Several small T2′ blocks in place of one large one

Example 1: AlB at 2.20 Å (singlet), in 6-31G*

AlB, with its nuclei 2.20 Å apart along z. We keep 6 electrons in 26 localized RHF/6-31G* orbitals, and freeze 12 core electrons. Filled in Hartree–Fock: 1 = s(Al), 2 = σ(Al–B), 3 = πx(Al–B). Empty: 4 = py(Al), 5 = σ*(Al–B), 6 = πx*(Al–B), 7 = py(B), 8 = pz(B). Outer (empty, and beyond the valence shells): 9–17 = s, px, py, pz, dxy, dyz, dz², dxz, dx²−y² on Al; 18–26 = s, px, py, pz, dxy, dyz, dz², dxz, dx²−y² on B.

H is the Hamiltonian in these orbitals, defined by its integrals rounded to doubles, and E₀ is its lowest singlet energy, in this finite basis and not the continuum. Energies are in millihartree, measured from the Hartree–Fock energy, rounded to −266.35467 hartree. Hartree–Fock means the solution that our iterations reach, which need not be the lowest. Bounds are proved, rounding errors included, and other numbers are only computed. The bounds are rounded outwards, and the windows between them come from the printed numbers. A solve can stop short of its optimum, usually by under 0.1 millihartree, so two solves of the same program can differ slightly.

A lower bound L comes from a semidefinite program that writes H − L as a sum of squares, plus terms that vanish at this electron number and spin. The P, Q and G conditions supply the squares O†O in which O is a sum of terms a_p a_q (P), of terms a†_p a†_q (Q), or of terms a†_p a_q and a constant (G). The T2′ condition supplies (C + u)†(C + u) + (C + v)(C + v)†, whose three-body parts cancel. Here C is a sum of cubic terms a†_p a_q a_r, and u and v are sums of single annihilators. We use the doublet part of T2′, in which C has spin ½ and is a sum of terms E_pq a_r, where E_pq = a†_p↑ a_q↑ + a†_p↓ a_q↓. The dual program minimizes the energy over one- and two-electron density matrices that give the vanishing terms a zero mean and no allowed square a negative one. No real state need have these relaxed density matrices. A square's mean is a quadratic form in its coefficients, so each condition says that this form's matrix has no negative eigenvalue. To write it, we normal-order the terms with respect to Hartree–Fock, and count distinct products of spin-orbital operators as orthonormal.

An upper bound comes from a trial state, for which we try two or more choices of orbitals and starting point, suggested by a rough solve with T2′, and keep the most promising. Apart from the bound, we compute the state's second-order perturbation correction, from a random sample of its terms if there are too many to sum.

A selected-CI trial state of about 930,000 determinants in natural orbitals gives E₀ ≤ −168.0, and second-order perturbation theory would lower its energy by less than 0.01. P, Q and G give E₀ ≥ −216.0, so the window between the bounds is 48.0 wide.

The whole T2′ matrix has rows for 26³ = 17576 index triples pqr. It gives E₀ ≥ −175.0, a window of 7.0. Diagonalizing a matrix costs the cube of its size, so it can be cheaper to impose positivity on several smaller blocks of it, which may overlap. Each C then holds the triples of one block, with u and v ranging over all orbitals. We count the cost as the sum of the cubes of the blocks' sizes, relative to 17576³. Some blocks are built from these groups of orbitals. A group's change in occupation is the sum of |occupation − Hartree–Fock occupation| over its orbitals.
group | orbitals | change in occupation in the trial state
s(Al) | 1 | 0.181
σ(Al–B) | 2, 5 | 0.197
πx(Al–B) | 3, 6 | 1.194
py(Al) | 4 | 0.462
empty(B) | 7, 8 | 0.694
outer(heavy atoms) | 9–26 | 0.064

We first compare some ways to form the blocks. For each block we give its number of triples, and its lowest eigenvalue at the relaxed density matrices of P, Q and G. Eigenvalues are in thousandths. A negative eigenvalue is a violation, and any above −0.05 is shown as 0. In a pattern such as o†oe, the letters say whether p, q and r are occupied (o) or empty (e) in Hartree–Fock, with q and r in either order, and ∗ is any orbital.

(a) One block for each group, holding the triples with any index in that group.
s(Al): 1951, −47.7; σ(Al–B): 3752, −57.1; πx(Al–B): 3752, −42.2; py(Al): 1951, −14.5; empty(B): 3752, −29.2; outer(heavy atoms): 17064, −4.0.
The cost is 0.95, and E₀ ≥ −191.7, a window of 23.7.

(b) One block for each group, holding the triples with at least two indices in that group.
s(Al): 76, 0; σ(Al–B): 296, −7.4; πx(Al–B): 296, −1.5; py(Al): 76, 0; empty(B): 296, −0.3; outer(heavy atoms): 13608, −0.4.
The cost is 0.46, and E₀ ≥ −214.7, a window of 46.7.

(c) One block for each group, holding the triples with p and at least one of q and r in that group.
s(Al): 51, 0; σ(Al–B): 200, −2.2; πx(Al–B): 200, 0; py(Al): 51, 0; empty(B): 200, 0; outer(heavy atoms): 11016, −0.4.
The cost is 0.25, and E₀ ≥ −215.2, a window of 47.2.

(d) One block for each group, holding the triples with both q and r in that group.
s(Al): 26, 0; σ(Al–B): 104, 0; πx(Al–B): 104, 0; py(Al): 26, 0; empty(B): 104, 0; outer(heavy atoms): 8424, 0.
The cost is 0.11, and E₀ ≥ −216.0, a window of 48.0.

(e) One block for each group, holding the triples with one of q and r in that group and the other occupied.
s(Al): 130, −0.1; σ(Al–B): 286, −2.4; πx(Al–B): 286, −12.4; py(Al): 156, 0; empty(B): 312, −6.4; outer(heavy atoms): 2808, −0.1.
The cost is 0.0041, and E₀ ≥ −215.2, a window of 47.2.

(f) One block for each pattern of occupied and empty orbitals.
o†oo: 27, 0; o†oe: 414, −8.3; o†ee: 1587, −8.6; e†oo: 207, 0; e†oe: 3174, −2.7; e†ee: 12167, −1.0.
The cost is 0.34, and E₀ ≥ −214.1, a window of 46.1.

(g) One block for occupied p and one for empty p.
o†∗∗: 2028, −45.5; e†∗∗: 15548, −30.6.
The cost is 0.69, and E₀ ≥ −195.2, a window of 27.2.

Of those with at least four blocks and a cost under 0.2, (e) is the best, so we start from it and merge blocks. Each round tries several pairs, and keeps the merger that gains most. The tables give the merged block's lowest and fifth-lowest eigenvalues, at the relaxed density matrices before the merger. A round's candidates are the mergers that keep the cost under 0.8. If there are more than ten, we find the five lowest eigenvalues for each, and try the seven with the lowest sum and three others at random. We stop once we have 96% of the whole matrix's gain, or when a round has fewer than two candidates.

Round 1, with the blocks B1 = s(Al), B2 = σ(Al–B), B3 = πx(Al–B), B4 = py(Al), B5 = empty(B) and B6 = outer(heavy atoms). We try 10 of the 15 candidates.
merger | triples | lowest eigenvalue | fifth
B1+B2 | 364 | −4.6 | −0.1
B1+B5 | 442 | −7.7 | −1.4
B2+B3 | 520 | −7.2 | −1.8
B2+B4 | 442 | −5.8 | −0.5
B2+B5 | 598 | −10.0 | −2.6
B2+B6 | 3094 | −3.1 | −0.4
B3+B4 | 442 | −9.5 | −0.2
B3+B5 | 598 | −14.5 | −3.1
B4+B5 | 468 | −11.4 | −0.6
B5+B6 | 3120 | −2.0 | −0.3
Gains (here and below, from the unrounded bounds), largest first: B2+B5 2.8, B3+B5 1.7, B1+B5 1.2, B2+B3 0.98, B2+B6 0.91, B1+B2 0.73, B2+B4 0.54, B5+B6 0.47, B3+B4 0.36, B4+B5 0.35.
With B2+B5 the cost is 0.0041, and E₀ ≥ −212.5, a window of 44.5.

Round 2, with the blocks B1 = s(Al), B2 = σ(Al–B) + empty(B), B3 = πx(Al–B), B4 = py(Al) and B5 = outer(heavy atoms).
merger | triples | lowest eigenvalue | fifth
B1+B2 | 676 | −12.1 | −1.8
B1+B3 | 364 | −6.0 | −0.2
B1+B4 | 286 | −0.6 | −0.2
B1+B5 | 2938 | −0.4 | 0
B2+B3 | 832 | −19.1 | −5.0
B2+B4 | 754 | −12.7 | −2.1
B2+B5 | 3406 | −4.0 | −1.3
B3+B4 | 442 | −8.0 | −0.2
B3+B5 | 3094 | −3.0 | −0.3
B4+B5 | 2964 | −1.3 | 0
Gains, largest first: B2+B3 3.7, B1+B2 2.5, B2+B5 2.2, B2+B4 0.90, B1+B3 0.33, B3+B5 0.32, B3+B4 0.25, B1+B4 0.15, B1+B5 0.05, B4+B5 0.01.
With B2+B3 the cost is 0.0042, and E₀ ≥ −208.8, a window of 40.8.

Round 3, with the blocks B1 = s(Al), B2 = σ(Al–B) + πx(Al–B) + empty(B), B3 = py(Al) and B4 = outer(heavy atoms).
merger | triples | lowest eigenvalue | fifth
B1+B2 | 858 | −10.8 | −1.0
B1+B3 | 286 | −0.8 | −0.1
B1+B4 | 2938 | −0.3 | 0
B2+B3 | 988 | −13.2 | −5.0
B2+B4 | 3640 | −6.2 | −1.9
B3+B4 | 2964 | −1.5 | 0
Gains, largest first: B2+B4 3.4, B1+B2 2.2, B2+B3 1.8, B1+B3 0.15, B3+B4 0.03, B1+B4 0.00.
With B2+B4 the cost is 0.0089, and E₀ ≥ −205.4, a window of 37.4.

Round 4, with the blocks B1 = s(Al), B2 = σ(Al–B) + πx(Al–B) + empty(B) + outer(heavy atoms) and B3 = py(Al).
merger | triples | lowest eigenvalue | fifth
B1+B2 | 3666 | −10.0 | −0.8
B1+B3 | 286 | −1.3 | 0
B2+B3 | 3796 | −11.5 | −2.8
Gains, largest first: B1+B2 2.9, B2+B3 2.4, B1+B3 0.12.
With B1+B2 the cost is 0.0091, and E₀ ≥ −202.5, a window of 34.5.

Leaving aside the mergers that we didn't keep, the choices that nothing as cheap beats are, in order of cost, round 1, round 2, round 3, round 4, (g), (a) and the whole matrix, whose cost is 1.

Example 2: NiCN⁺ with its Ni–C bond stretched to 3.15 Å (singlet), in 6-31G

The definitions and methods carry over from above, with every symbol now referring to this example.

NiCN⁺, with its Ni–C bond stretched from 1.84 to 3.15 Å. Its nuclei are fixed at these points, in Å:
Ni 0 0 −1.199
C 0 0 1.951
N 0 0 3.121
We keep 18 electrons in 34 localized RHF/6-31G orbitals, and freeze 22 core electrons. Filled in Hartree–Fock: 1 = dyz(Ni), 2 = dxz(Ni), 3 = dxy(Ni), 4 = dx²−y²(Ni), 5 = σ(Ni–C), 6 = σ(C–N), 7 = πx(C–N), 8 = πy(C–N), 9 = sp(N). Empty: 10 = dz²(Ni), 11 = σ*(Ni–C), 12 = σ*(C–N), 13 = πx*(C–N), 14 = πy*(C–N). Outer (empty, and beyond the valence shells): 15–26 = s, px, py, pz, px′, py′, pz′, dxy, dyz, dz², dxz, dx²−y² on Ni; 27–30 = s, px, py, pz on C; 31–34 = s, px, py, pz on N.

Energies are in millihartree, measured from the Hartree–Fock energy, rounded to −1598.29957 hartree.

A selected-CI trial state of about 500,000 determinants in natural orbitals gives E₀ ≤ −489.5, and second-order perturbation theory would lower its energy by 13.0. P, Q and G give E₀ ≥ −636.8, so the window between the bounds is 147.3 wide.

The whole T2′ matrix has rows for 34³ = 39304 index triples pqr. It gives E₀ ≥ −530.8, a window of 41.3. We count the cost as the sum of the cubes of the blocks' sizes, relative to 39304³. Some blocks are built from these groups of orbitals.
group | orbitals | change in occupation in the trial state
filled(Ni) | 1–4 | 1.035
σ(Ni–C) | 5, 11 | 1.578
σ(C–N) | 6, 12 | 0.129
π(C–N) | 7, 8, 13, 14 | 0.371
sp(N) | 9 | 0.337
dz²(Ni) | 10 | 1.026
outer(heavy atoms) | 15–34 | 0.133

(a) One block for each group, holding the triples with q or r in that group.
filled(Ni): 8704, −9.5; σ(Ni–C): 4488, −48.8; σ(C–N): 4488, −14.5; π(C–N): 8704, −61.5; sp(N): 2278, −16.7; dz²(Ni): 2278, −1.9; outer(heavy atoms): 32640, −5.1.
The cost is 0.60, and E₀ ≥ −568.9, a window of 79.4.

(b) One block for each group, holding the triples with p and at least one of q and r in that group.
filled(Ni): 1024, 0; σ(Ni–C): 264, 0; σ(C–N): 264, 0; π(C–N): 1024, −32.2; sp(N): 67, 0; dz²(Ni): 67, 0; outer(heavy atoms): 19200, −2.5.
The cost is 0.12, and E₀ ≥ −627.5, a window of 138.0.

(c) One block for each group, holding the triples with both q and r in that group.
filled(Ni): 544, −1.4; σ(Ni–C): 136, 0; σ(C–N): 136, 0; π(C–N): 544, −37.9; sp(N): 34, 0; dz²(Ni): 34, 0; outer(heavy atoms): 13600, −0.2.
The cost is 0.041, and E₀ ≥ −628.7, a window of 139.2.

(d) One block for each group, holding the triples with one of q and r in that group and the other occupied.
filled(Ni): 1904, −3.7; σ(Ni–C): 1190, −23.2; σ(C–N): 1190, −6.9; π(C–N): 2312, −41.2; sp(N): 578, −0.9; dz²(Ni): 612, −0.6; outer(heavy atoms): 12240, −2.3.
The cost is 0.031, and E₀ ≥ −615.6, a window of 126.1.

(e) One block for each number of occupied orbitals among q and r.
∗†oo: 2754, −34.5; ∗†oe: 15300, −42.5; ∗†ee: 21250, −21.2.
The cost is 0.22, and E₀ ≥ −598.9, a window of 109.4.

Of those with at least four blocks and a cost under 0.2, (d) is the best, so we start from it and merge blocks.

Round 1, with the blocks B1 = filled(Ni), B2 = σ(Ni–C), B3 = σ(C–N), B4 = π(C–N), B5 = sp(N), B6 = dz²(Ni) and B7 = outer(heavy atoms). We try 10 of the 21 candidates.
merger | triples | lowest eigenvalue | fifth
B2+B3 | 2312 | −8.0 | −1.9
B2+B4 | 3366 | −16.9 | −5.0
B2+B5 | 1700 | −4.1 | −1.1
B2+B7 | 13430 | −4.9 | −2.7
B3+B4 | 3366 | −5.6 | −3.4
B3+B5 | 1700 | −5.2 | −0.5
B3+B6 | 1802 | −0.7 | −0.2
B3+B7 | 13430 | −5.3 | −1.7
B4+B5 | 2754 | −7.5 | −2.5
B4+B7 | 14552 | −7.6 | −4.0
Gains (here and below, from the unrounded bounds), largest first: B2+B4 10.7, B3+B4 8.8, B4+B7 8.5, B4+B5 6.8, B3+B7 4.5, B2+B3 3.7, B3+B5 3.1, B2+B7 2.4, B2+B5 0.88, B3+B6 0.10.
With B2+B4 the cost is 0.031, and E₀ ≥ −604.9, a window of 115.4.

Round 2, with the blocks B1 = filled(Ni), B2 = σ(Ni–C) + π(C–N), B3 = σ(C–N), B4 = sp(N), B5 = dz²(Ni) and B6 = outer(heavy atoms). We try 10 of the 15 candidates.
merger | triples | lowest eigenvalue | fifth
B1+B2 | 4454 | −2.8 | −1.3
B1+B5 | 2516 | −2.8 | −1.9
B1+B6 | 14144 | −2.7 | −1.2
B2+B3 | 4352 | −5.6 | −2.8
B2+B4 | 3740 | −5.9 | −2.1
B2+B5 | 3978 | −3.8 | −2.4
B2+B6 | 15606 | −10.9 | −4.6
B3+B5 | 1802 | −1.1 | −0.1
B3+B6 | 13430 | −4.9 | −1.7
B4+B6 | 12818 | −3.1 | −0.3
Gains, largest first: B1+B5 10.1, B2+B6 9.8, B2+B3 9.7, B2+B4 7.3, B3+B6 3.8, B1+B6 2.4, B1+B2 2.0, B4+B6 1.4, B2+B5 1.1, B3+B5 0.12.
With B1+B5 the cost is 0.031, and E₀ ≥ −594.8, a window of 105.3.

Round 3, with the blocks B1 = filled(Ni) + dz²(Ni), B2 = σ(Ni–C) + π(C–N), B3 = σ(C–N), B4 = sp(N) and B5 = outer(heavy atoms).
merger | triples | lowest eigenvalue | fifth
B1+B2 | 5066 | −6.7 | −4.1
B1+B3 | 3434 | −1.5 | −0.4
B1+B4 | 2822 | −0.9 | −0.3
B1+B5 | 14756 | −4.2 | −2.2
B2+B3 | 4352 | −5.5 | −2.8
B2+B4 | 3740 | −5.9 | −2.0
B2+B5 | 15606 | −10.8 | −4.5
B3+B4 | 1700 | −4.3 | −0.2
B3+B5 | 13430 | −4.8 | −1.7
B4+B5 | 12818 | −3.2 | −0.3
Gains, largest first: B2+B5 9.8, B2+B3 9.7, B2+B4 7.3, B1+B2 7.0, B1+B5 5.4, B3+B5 3.8, B3+B4 2.7, B4+B5 1.4, B1+B3 0.32, B1+B4 0.10.
With B2+B5 the cost is 0.063, and E₀ ≥ −585.0, a window of 95.5.

Round 4, with the blocks B1 = filled(Ni) + dz²(Ni), B2 = σ(Ni–C) + π(C–N) + outer(heavy atoms), B3 = σ(C–N) and B4 = sp(N).
merger | triples | lowest eigenvalue | fifth
B1+B2 | 17306 | −6.2 | −3.7
B1+B3 | 3434 | −0.9 | −0.3
B1+B4 | 2822 | −0.5 | −0.1
B2+B3 | 16592 | −6.0 | −2.8
B2+B4 | 15980 | −4.5 | −2.1
B3+B4 | 1700 | −3.7 | −0.2
Gains, largest first: B2+B3 12.5, B1+B2 11.5, B2+B4 7.7, B3+B4 2.3, B1+B3 0.27, B1+B4 0.09.
With B2+B3 the cost is 0.075, and E₀ ≥ −572.5, a window of 83.0.

Round 5, with the blocks B1 = filled(Ni) + dz²(Ni), B2 = σ(Ni–C) + σ(C–N) + π(C–N) + outer(heavy atoms) and B3 = sp(N).
merger | triples | lowest eigenvalue | fifth
B1+B2 | 18020 | −5.0 | −3.4
B1+B3 | 2822 | −0.5 | −0.1
B2+B3 | 16898 | −4.1 | −1.5
Gains, largest first: B1+B2 10.3, B2+B3 6.1, B1+B3 0.08.
With B1+B2 the cost is 0.096, and E₀ ≥ −562.2, a window of 72.7.

Leaving aside the mergers that we didn't keep, the choices that nothing as cheap beats are, in order of cost, round 2, round 3, round 4, round 5 and the whole matrix, whose cost is 1.

Example 3: hydrogen peroxide with its H3–O1–O2–H4 dihedral at 60°, in 6-31G

The definitions and methods carry over from above, with every symbol now referring to this example.

Hydrogen peroxide (H₂O₂, SMILES OO, with its heavy atoms numbered from the left), turned about its O1–O2 bond so that the dihedral H3–O1–O2–H4 is 60° (from 180°). Its nuclei are fixed at these points, in Å:
O1 −0.138 −0.697 −0.091
O2 0.138 0.697 −0.091
H3 0.286 −0.987 0.727
H4 −0.286 0.987 0.727
We keep 14 electrons in 20 localized RHF/6-31G orbitals, and freeze 4 core electrons. Filled in Hartree–Fock: 1 = sp(O1), 2 = p(O1), 3 = σ(O1–O2), 4 = σ(O1–H3), 5 = sp(O2), 6 = p(O2), 7 = σ(O2–H4). Empty: 8 = σ*(O1–O2), 9 = σ*(O1–H3), 10 = σ*(O2–H4). Outer (empty, and beyond the valence shells): 11–14 = s, px, py, pz on O1; 15–18 = s, px, py, pz on O2; 19 = s on H3; 20 = s on H4.

Energies are in millihartree, measured from the Hartree–Fock energy, rounded to −150.69817 hartree.

A selected-CI trial state of about 500,000 determinants in localized orbitals gives E₀ ≤ −266.0, and second-order perturbation theory would lower its energy by 1.1. P, Q and G give E₀ ≥ −317.3, so the window between the bounds is 51.3 wide.

The whole T2′ matrix has rows for 20³ = 8000 index triples pqr. It gives E₀ ≥ −268.7, a window of 2.7. We count the cost as the sum of the cubes of the blocks' sizes, relative to 8000³. Some blocks are built from these groups of orbitals.
group | orbitals | change in occupation in the trial state
filled(O1) | 1, 2 | 0.040
σ(O1–O2) | 3, 8 | 0.132
O–H bonds | 4, 7, 9, 10 | 0.108
filled(O2) | 5, 6 | 0.040
outer(heavy atoms) | 11–18 | 0.075
outer(H) | 19, 20 | 0.004

(a) One block for each group, holding the triples with p in that group.
filled(O1): 800, −3.0; σ(O1–O2): 800, −4.8; O–H bonds: 1600, −5.0; filled(O2): 800, −3.0; outer(heavy atoms): 3200, −2.8; outer(H): 800, −0.4.
The cost is 0.076, and E₀ ≥ −309.6, a window of 43.6.

(b) One block for each group, holding the triples with at least two indices in that group.
filled(O1): 224, 0; σ(O1–O2): 224, −0.3; O–H bonds: 832, −2.9; filled(O2): 224, 0; outer(heavy atoms): 2816, −2.3; outer(H): 224, 0.
The cost is 0.045, and E₀ ≥ −315.4, a window of 49.4.

(c) One block for each group, holding the triples with p and at least one of q and r in that group.
filled(O1): 152, 0; σ(O1–O2): 152, 0; O–H bonds: 576, −2.2; filled(O2): 152, 0; outer(heavy atoms): 2048, −1.6; outer(H): 152, 0.
The cost is 0.017, and E₀ ≥ −316.6, a window of 50.6.

(d) One block for each group, holding the triples with both q and r in that group.
filled(O1): 80, 0; σ(O1–O2): 80, 0; O–H bonds: 320, −1.0; filled(O2): 80, 0; outer(heavy atoms): 1280, −0.1; outer(H): 80, 0.
The cost is 0.0042, and E₀ ≥ −317.3, a window of 51.3.

(e) One block for each group, holding the triples with one of q and r in that group and the other occupied.
filled(O1): 480, −2.0; σ(O1–O2): 540, −7.7; O–H bonds: 1040, −5.1; filled(O2): 480, −2.0; outer(heavy atoms): 2240, −2.6; outer(H): 560, −0.1.
The cost is 0.025, and E₀ ≥ −308.0, a window of 42.0.

(f) One block for each number of occupied orbitals among q and r.
∗†oo: 980, −10.4; ∗†oe: 3640, −7.0; ∗†ee: 3380, −12.0.
The cost is 0.17, and E₀ ≥ −286.4, a window of 20.4.

Of those with at least four blocks and a cost under 0.2, (e) is the best, so we start from it and merge blocks.

Round 1, with the blocks B1 = filled(O1), B2 = σ(O1–O2), B3 = O–H bonds, B4 = filled(O2), B5 = outer(heavy atoms) and B6 = outer(H). We try 10 of the 15 candidates.
merger | triples | lowest eigenvalue | fifth
B1+B2 | 940 | −4.5 | −1.0
B1+B3 | 1360 | −2.8 | −1.3
B1+B5 | 2720 | −2.8 | −1.8
B2+B3 | 1500 | −3.2 | −1.8
B2+B4 | 940 | −4.5 | −1.0
B2+B5 | 2780 | −3.7 | −2.1
B2+B6 | 1100 | −0.4 | −0.2
B3+B4 | 1360 | −2.8 | −1.3
B3+B5 | 3280 | −3.0 | −1.9
B4+B5 | 2720 | −2.8 | −1.8
Gains (here and below, from the unrounded bounds), largest first: B3+B5 8.1, B2+B5 6.8, B2+B3 4.9, B1+B3 4.6, B3+B4 4.6, B1+B5 4.2, B4+B5 4.2, B1+B2 3.7, B2+B4 3.7, B2+B6 0.20.
With B3+B5 the cost is 0.070, and E₀ ≥ −299.8, a window of 33.8.

Round 2, with the blocks B1 = filled(O1), B2 = σ(O1–O2), B3 = O–H bonds + outer(heavy atoms), B4 = filled(O2) and B5 = outer(H).
merger | triples | lowest eigenvalue | fifth
B1+B2 | 940 | −3.4 | −0.7
B1+B3 | 3600 | −2.2 | −1.5
B1+B4 | 800 | −1.6 | −0.3
B1+B5 | 1040 | −0.2 | 0
B2+B3 | 3740 | −4.6 | −2.3
B2+B4 | 940 | −3.4 | −0.7
B2+B5 | 1100 | −0.4 | 0
B3+B4 | 3600 | −2.2 | −1.5
B3+B5 | 3840 | −0.7 | −0.5
B4+B5 | 1040 | −0.2 | 0
Gains, largest first: B2+B3 10.6, B1+B3 6.7, B3+B4 6.7, B1+B2 3.1, B2+B4 3.1, B3+B5 1.8, B1+B4 1.7, B2+B5 0.16, B1+B5 0.12, B4+B5 0.12.
With B2+B3 the cost is 0.10, and E₀ ≥ −289.2, a window of 23.2.

Round 3, with the blocks B1 = filled(O1), B2 = σ(O1–O2) + O–H bonds + outer(heavy atoms), B3 = filled(O2) and B4 = outer(H).
merger | triples | lowest eigenvalue | fifth
B1+B2 | 3980 | −2.2 | −1.0
B1+B3 | 800 | −1.0 | −0.2
B1+B4 | 1040 | −0.2 | 0
B2+B3 | 3980 | −2.2 | −1.0
B2+B4 | 4300 | −0.6 | −0.5
B3+B4 | 1040 | −0.2 | 0
Gains, largest first: B2+B3 6.9, B1+B2 6.9, B2+B4 1.8, B1+B3 1.3, B3+B4 0.10, B1+B4 0.09.
With B2+B3 the cost is 0.12, and E₀ ≥ −282.4, a window of 16.4.

Round 4, with the blocks B1 = filled(O1), B2 = σ(O1–O2) + O–H bonds + filled(O2) + outer(heavy atoms) and B3 = outer(H).
merger | triples | lowest eigenvalue | fifth
B1+B2 | 4060 | −1.9 | −0.7
B1+B3 | 1040 | −0.2 | 0
B2+B3 | 4540 | −0.5 | −0.4
Gains, largest first: B1+B2 5.9, B2+B3 1.4, B1+B3 0.08.
With B1+B2 the cost is 0.13, and E₀ ≥ −276.4, a window of 10.4.

Leaving aside the mergers that we didn't keep, the choices that nothing as cheap beats are, in order of cost, (d), (c), (e), round 1, round 2, round 3, round 4 and the whole matrix, whose cost is 1.